First stop band for sound in a laminate of three layers

Longitudinal waves cross an infinite laminate of period 1, obeying −(p u′)′ = λ w u with λ = (2πν)². Its layers have thicknesses d = 0.3, 0.4 and 0.3, moduli p = 5, 2 and 2, and densities w = 1.5, 1.5 and 2. Bound the frequencies ν₁ and ν₂ at the edges of the first gap.

Bounds are rounded outwards (lower ones down, upper ones up). Percentages come from the printed numbers, and those after “at least” are rounded down.

The edges are the two lowest antiperiodic eigenvalues λⱼ = 1/xⱼ, and by Hadamard's theorem the period's transfer matrix has (2 + tr T)/4 = Π(1 − λxⱼ). A layer with r = d/p, m = wd and φ² = λrm multiplies (u, pu′) by [[cos φ, r sin φ/φ], [−λm sin φ/φ, cos φ]]. The running product T is a power series with exact rational coefficients, shown here cut short and rounded:

through layer | r | m | T₁₁ | T₁₂ | T₂₁ | T₂₂
1 | 0.06 | 0.45 | 1 − 0.0135λ + 3.0375×10⁻⁵λ² | 0.06 − 0.00027λ | −0.45λ + 0.002025λ² | 1 − 0.0135λ + 3.0375×10⁻⁵λ²
2 | 0.2 | 0.6 | 1 − 0.1635λ + 0.0036454λ² | 0.26 − 0.01057λ | −1.05λ + 0.049125λ² | 1 − 0.1095λ + 0.0023224λ²
3 | 0.15 | 0.6 | 1 − 0.366λ + 0.021072λ² | 0.41 − 0.040945λ | −1.65λ + 0.203475λ² | 1 − 0.3105λ + 0.016269λ²

The full, unrounded product has
(2 + tr T)/4 ≈ 1 − 0.169125 λ + 0.009335250 λ² − 0.0002051028 λ³ + 2.409725×10⁻⁶ λ⁴ − 1.760468×10⁻⁸ λ⁵ + …

The xⱼ are the Green's operator's eigenvalues, all positive, and Newton's identities give its traces sₙ = Σ xⱼⁿ:
s₁ = Σr Σm/4 = 0.41×1.65/4 = 0.169125
s₂ ≈ 0.169125 s₁ − 0.009335250 × 2 ≈ 0.009932766
s₃ ≈ 0.169125 s₂ − 0.009335250 s₁ + 0.0002051028 × 3 ≈ 0.0007163633
s₄ ≈ 0.169125 s₃ − 0.009335250 s₂ + 0.0002051028 s₁ − 2.409725×10⁻⁶ × 4 ≈ 5.347920×10⁻⁵
s₅ ≈ 0.169125 s₄ − 0.009335250 s₃ + 0.0002051028 s₂ − 2.409725×10⁻⁶ s₁ + 1.760468×10⁻⁸ × 5 ≈ 4.074956×10⁻⁶

Since x₁ ≤ s₁, ν₁ ≥ 0.387 (Lyapunov, Krein). The ratio sₙ/sₙ₋₁ bounds x₁ from below, being a weighted mean of the xⱼ. Likewise the roots of (s₃ − xs₂)(s₅ − xs₄) = (s₄ − xs₃)² are Ritz values, and bound x₁ and x₂ from below. From these s₂ to s₅, x² − 0.120147x + 0.00328103 ≈ 0, so x₁ ≥ 0.078178 and x₂ ≥ 0.0419. Each leaves less of s₅ for the other: x₁⁵ + x₂⁵ ≤ s₅, with x₂ ≤ x₁, gives x₁ ≤ 0.083029 and x₂ ≤ 0.0650. The exact traces confirm all four. Without rounding, in terms of ν = 1/(2π√x), and ending at other traces, against a true gap of about 0.10707 (uncertified, from the roots of 2 + tr T):

last trace | ν₁ | ν₂ | share of the gap proved
1 | ≥ 0.387 | ≥ 0.547 | none
2 | [0.504, 0.657] | ≥ 0.599 | none
3 | [0.532, 0.593] | ≥ 0.602 | 8.41%
4 | [0.544, 0.581] | [0.609, 1.541] | 26.2%
5 | [0.552, 0.570] | [0.624, 0.777] | 50.4%
6 | [0.5582, 0.5611] | [0.653, 0.680] | 85.8%
7 | [0.55933, 0.55961] | [0.6643, 0.6682] | 97.8%
8 | [0.559436, 0.559463] | [0.66622, 0.66674] | 99.7%
9 | [0.5594463, 0.5594489] | [0.666477, 0.666547] | 99.96%

Nine traces take 10 ms and forbid 0.5594489 < ν < 0.666477, a band 17% as wide as its central frequency. By their upper bounds, the two edges supply at least 47% and 33% of s₁, and 73% and 25% of s₃. The travel time is Σ√(rm) ≈ 0.164 + 0.346 + 0.300, so Bragg's condition gives ν ≈ 0.617, inside the gap.